Ground state of a quantum tree with five Dirichlet ends

The wires are AB, AC, AD, DE, DF, FG, FI, GH, IJ, JK, JL, LM, LN, CO, CO, GO, IO, LO of length 1. On each, the Hamiltonian is −d²/dx². At an end marked O, ψ = 0. At the vertices A to N, ψ is continuous and its outgoing slopes add up to zero. Bound the lowest level λ₁.

Bounds are rounded outwards (lower ones down, upper ones up), and the tabulated energies are rounded up. Gaps come from the printed bounds.

The total length is 18, and cutting AB, DE, GH, JK, LM or LN would isolate a part from O, so rearrangement onto an interval with one free end gives λ₁ ≥ π²/1296 ≥ 0.00761.

The torsion function w solves −w″ = 1. Its vertex values, named after the vertices, obey Σ(own − neighbour's)/ℓ = Σℓ/2, summed over a vertex's wires, of lengths ℓ:

6A − 2B − 2C − 2D = 3
−2A + 2B = 1
−2A + 6C = 3
−2A + 6D − 2E − 2F = 3
−2D + 2E = 1
−2D + 6F − 2G − 2I = 3
−2F + 6G − 2H = 3
−2G + 2H = 1
−2F + 6I − 2J = 3
−2I + 6J − 2K − 2L = 3
−2J + 2K = 1
−J + 4L − M − N = 2
−2L + 2M = 1
−2L + 2N = 1

So (A, B, C, D, E, F, G, H, I, J, K, L, M, N) = (1356, 1489, 585, 1595, 1728, 1302, 917, 1050, 995, 1284, 1417, 1041, 1174, 1174)/266.

wire | ℓ | w, with x from the first end | maximum | ∫w | ∫w²
AB | 1 | 678/133 + x − x²/2 | 5.598 at B | 5.431 | 29.52
AC | 1 | 678/133 − 319x/133 − x²/2 | 5.098 at A | 3.732 | 14.63
AD | 1 | 678/133 + 186x/133 − x²/2 | 5.996 at D | 5.630 | 31.77
DE | 1 | 1595/266 + x − x²/2 | 6.496 at E | 6.330 | 40.09
DF | 1 | 1595/266 − 80x/133 − x²/2 | 5.996 at D | 5.529 | 30.67
FG | 1 | 93/19 − 18x/19 − x²/2 | 93/19 at F | 4.254 | 18.28
FI | 1 | 93/19 − 87x/133 − x²/2 | 93/19 at F | 4.401 | 19.48
GH | 1 | 131/38 + x − x²/2 | 75/19 at H | 3.781 | 14.32
IJ | 1 | 995/266 + 211x/133 − x²/2 | 4.827 at J | 4.367 | 19.17
JK | 1 | 642/133 + x − x²/2 | 5.327 at K | 5.160 | 26.65
JL | 1 | 642/133 − 55x/133 − x²/2 | 4.827 at J | 4.454 | 19.91
LM | 1 | 1041/266 + x − x²/2 | 4.414 at M | 4.247 | 18.06
LN | 1 | 1041/266 + x − x²/2 | 4.414 at N | 4.247 | 18.06
CO | 1 | 585/266 − 226x/133 − x²/2 | 2.199 at C | 1.183 | 1.80
CO | 1 | 585/266 − 226x/133 − x²/2 | 2.199 at C | 1.183 | 1.80
GO | 1 | 131/38 − 56x/19 − x²/2 | 131/38 at G | 1.807 | 4.26
IO | 1 | 995/266 − 431x/133 − x²/2 | 3.741 at I | 1.954 | 4.98
LO | 1 | 1041/266 − 454x/133 − x²/2 | 3.914 at L | 2.040 | 5.44

For a positive function, the least value of −w″/w is a lower bound (Barta), so λ₁ ≥ 1/max w ≥ 0.1539. As a trial state, w gives λ₁ ≤ ∫w/∫w² ≈ 69.73/318.9, at most 0.2187.

Grounding one more vertex (ψ = 0 there) gives a lowest level of at most λ₂. The new torsion function peaks at 107/22 for A, 5.074 for B, 5.415 for C, 9/2 for D, 4.860 for E, 55/14 for F, 5.170 for G, 5.879 for H, 5 for I, 5.705 for J, 6.078 for K, 6.093 for L, 145/23 for M and 145/23 for N. With F grounded it has A = 3, B = 7/2, C = 3/2, D = 5/2, E = 3, G = 1, H = 3/2, I = 23/14, J = 24/7, K = 55/14, L = 45/14, M = 26/7, N = 26/7 and peaks at K, so Barta gives λ₂ ≥ 0.254.

With more digits, the energy of w is 69.729/318.88 ≈ 0.21867, and its variance is 18/318.88 − 0.21867² ≈ 0.008631. Temple's bound is 0.21867 − 0.008631/(0.254 − 0.21867), which leaves nothing. Each further step solves −v″ = w and replaces w by v. The table gives its energy and variance, and Temple's bound both with λ₂ ≥ 0.254 and with λ₂ ≥ 0.325, which an exact count of levels proves.

step | upper | variance | lower, with 0.254 | with 0.325 | smaller gap/upper | time so far
1 | 0.21867 | 0.008631 | no bound | 0.1374 | 37% | <1 ms
2 | 0.21472 | 0.00017 | 0.2103 | 0.2131 | 0.75% | 3 ms
3 | 0.21415 | 4.5×10⁻⁵ | 0.21302 | 0.21374 | 0.19% | 5 ms
4 | 0.21393 | 1.82×10⁻⁵ | 0.21347 | 0.21376 | 0.079% | 9 ms